Bosons with frustrated hopping on the square lattice with diagonals at fixed chemical potential: moment bootstrap

Each site of the infinite square lattice with diagonals (both diagonals of every square are bonds) holds any number of bosons, n = b†b. A site has 4 side bonds and 4 diagonal bonds.
H = Σ_side (b_i†b_j + h.c.) + 3 Σ_diagonal (b_i†b_j + h.c.) + 20 Σ n_i(n_i − 1) − 7 Σ n_i.
Bound e, the lowest energy per site over all particle numbers.

Bounds and proved ranges are rounded outwards (lower ends down, upper ends up). Gaps come from the rounded bounds.

For a first lower bound, dropping (b_i + b_j)†(b_i + b_j) ≥ 0 from every bond leaves 20n(n − 1) − 23n on each site. For n = 0, 1, 2, … this convex function starts 0, −23, −6, 51, so e ≥ −23.

Trial states give the upper bounds −9.34 from a mean-field product with ⟨n⟩ = 0.85 and |⟨b⟩| = 0.72; −9.51 from a product of clusters of 4 and 2 sites.

The bootstrap works with the moments of a large periodic lattice's ground state, which stays a ground state when averaged over the space group, complex conjugation and the global phase. Let 1 be a neighbour of site 0 across a side bond and 2 be a neighbour across a diagonal bond, and average over the choices. Then
e = −7⟨n⟩ + 20⟨b†²b²⟩ + 4⟨b₀†b₁⟩ + 12⟨b₀†b₂⟩.
Minimizing this under constraints that the ground state obeys gives a lower bound. For any operators O, the matrix ⟨O†O′⟩ is positive (positivity), and ⟨[H, O]⟩ = 0 (stationarity). As no O can lower the energy, the matrix G(O, O′) = ½⟨O†[H, O′] + O′†[H, O]⟩ is positive too (stability). For example,
G(b, b) = 7⟨n⟩ − 40⟨b†²b²⟩ − 4⟨b₀†b₁⟩ − 12⟨b₀†b₂⟩
G(b†, b†) = −7 + 73⟨n⟩ + 40⟨b†²b²⟩ + 4⟨b₀†b₁⟩ + 12⟨b₀†b₂⟩
G(n, n) = −4⟨b₀†b₁⟩ − 12⟨b₀†b₂⟩
G(b², b²) = −26⟨b†²b²⟩ − 80⟨b†³b³⟩ − 8⟨b₀†²b₀b₁⟩ − 24⟨b₀†²b₀b₂⟩
G(b†b², b†b²) = −33⟨b†²b²⟩ − 113⟨b†³b³⟩ − 40⟨b†⁴b⁴⟩ − 8⟨b₀†²b₀b₁⟩ − 24⟨b₀†²b₀b₂⟩ − 4⟨b₀†³b₀²b₁⟩ − 12⟨b₀†³b₀²b₂⟩
G(b†², b†²) = 52 + 584⟨n⟩ + 506⟨b†²b²⟩ + 80⟨b†³b³⟩ + 16⟨b₀†b₁⟩ + 48⟨b₀†b₂⟩ + 8⟨b₀†²b₀b₁⟩ + 24⟨b₀†²b₀b₂⟩
G(b, b†b²) = −33⟨b†²b²⟩ − 40⟨b†³b³⟩ − 4⟨b₀†²b₀b₁⟩ − 12⟨b₀†²b₀b₂⟩

The first rung is positivity for the operators 1, b₀², b₀³, and b, b† and n on site 0 and its 8 neighbours. Later rungs add stationarity and stability, which grow with the moments in use, and these groups of operators with their adjoints (not counting any that the first rung has):
hops (16 operators): b_i†b_j, n_j on bonds at site 0
far (32 operators): b within two steps
cubics (82 operators): b_i, n_i b_i, n_i b_j, b_i†b_j² on the hops' bonds
pairs (33 operators): b_i², b_i b_j there
quartics (49 operators): b_i†²b_i², b_i†²b_i b_j, n_i n_j there
integers: ⟨O†(n₀ − m)(n₀ − m − 1)O′⟩ is positive, for m = 0…3 and O of degree 2 or less
Each dual certificate is checked in interval arithmetic. Its residual is controlled by a priori bounds ⟨b†ᵏbᵏ⟩ ≤ 1.6, 0.91, 0.60, 0.49, … for k = 1, 2, …, which follow from G(bᵏ, bᵏ) ≥ 0.

Each row keeps the earlier constraints. Where there was a choice, the first column shows the gap that each candidate would leave, and the best was taken. Gaps to −9.51 are relative to the size of the best trial state's hopping energy, which is 6.31.
gap if added | added | moments | largest matrix | e ≥ | gap | seconds (other candidates excluded)
– | first rung | 13 | 10 | −19.01 | 151% | 0.03
– | stationarity and stability | 22 | 10 | −19.01 | 151% | 0.02
hops 44%, far 151%, cubics 33%, pairs 150%, quartics 147%, integers 150% | cubics | 134 | 50 | −11.58 | 33% | 0.1
hops 27%, far 29%, pairs 29%, quartics 28%, integers 26% | integers | 209 | 50 | −11.15 | 26% | 0.2
hops 23%, far 21%, pairs 26%, quartics 25% | far | 285 | 66 | −10.83 | 21% | 0.7
hops 21%*, pairs 20%, quartics 19% | quartics | 365 | 66 | −10.71 | 19% | 0.9
hops 16%, pairs 18% | hops | 1524 | 75 | −10.54 | 16% | 10
– | pairs | 1524 | 75 | −10.54 | 16% | 16
The last rung has 128 stationarity equations. Its gap is 37% without stability, 22% without cubics, 21% without far, 20%* without quartics, 18% without hops, 18% without integers and still 16% without stationarity or without pairs. An asterisk means that the solver stalled short of the optimum, and the entry is the best that was certified with those constraints or some of them.

Some optimal moments of the first and last rungs follow. They are uncertified, and quantities at an optimum use their unrounded values. Extremizing a moment on the last rung, with the energy held below the best trial state's, proves a range for it. A dash marks a first-rung moment that isn't in e, or a range that wasn't calculated.
moment | first rung | last rung | proved range
⟨n⟩ | 1.00 | 0.89 | 0.74 to 1.03
⟨b†²b²⟩ | 0.00 | 0.13 | 0.05 to 0.21
⟨b₀†b₁⟩ | 0.00 | −0.02 | −0.12 to 0.07
⟨b₀†b₂⟩ | −1.000 | −0.571 | –
⟨n₀n₁⟩ | – | 0.799 | –
⟨b†³b³⟩ | – | 0.008 | –
At the last optimum, G(b, b†b²)² ≤ G(b, b) G(b†b², b†b²) reads 1.52² ≤ 7.89 × 1.37. The bounds leave open whether the density is exactly 1. Maximizing e under the same constraints, with no trial state, gives e ≤ −6.63. In all, −10.54 ≤ e ≤ −9.51. Fitted to the last rung's moments, the operator A ≈ b₀ + 2.76n₀b₀ + 0.098 Σ_side b_j + 0.47 Σ_diagonal b_j + 0.068n₀ Σ_side b_j − 0.029n₀ Σ_diagonal b_j + 0.13 Σ_side n_j b_j + 0.18 Σ_diagonal n_j b_j has ⟨A†A⟩ = 0.0042 before rounding, against 0.89 for its first term alone, so its square is a nearly tight constraint.

With stationarity, stability, cubics, integers and far added, at other chemical potentials:
coefficient of Σ n | e ≥ | trial state's e | ⟨n⟩
3 | −3.17 | −2.49 | 0.38 to 0.74
−17 | −21.14 | −19.18 | 0.93 to 1.26
−27 | −33.75 | −30.98 | 1.09 to 1.59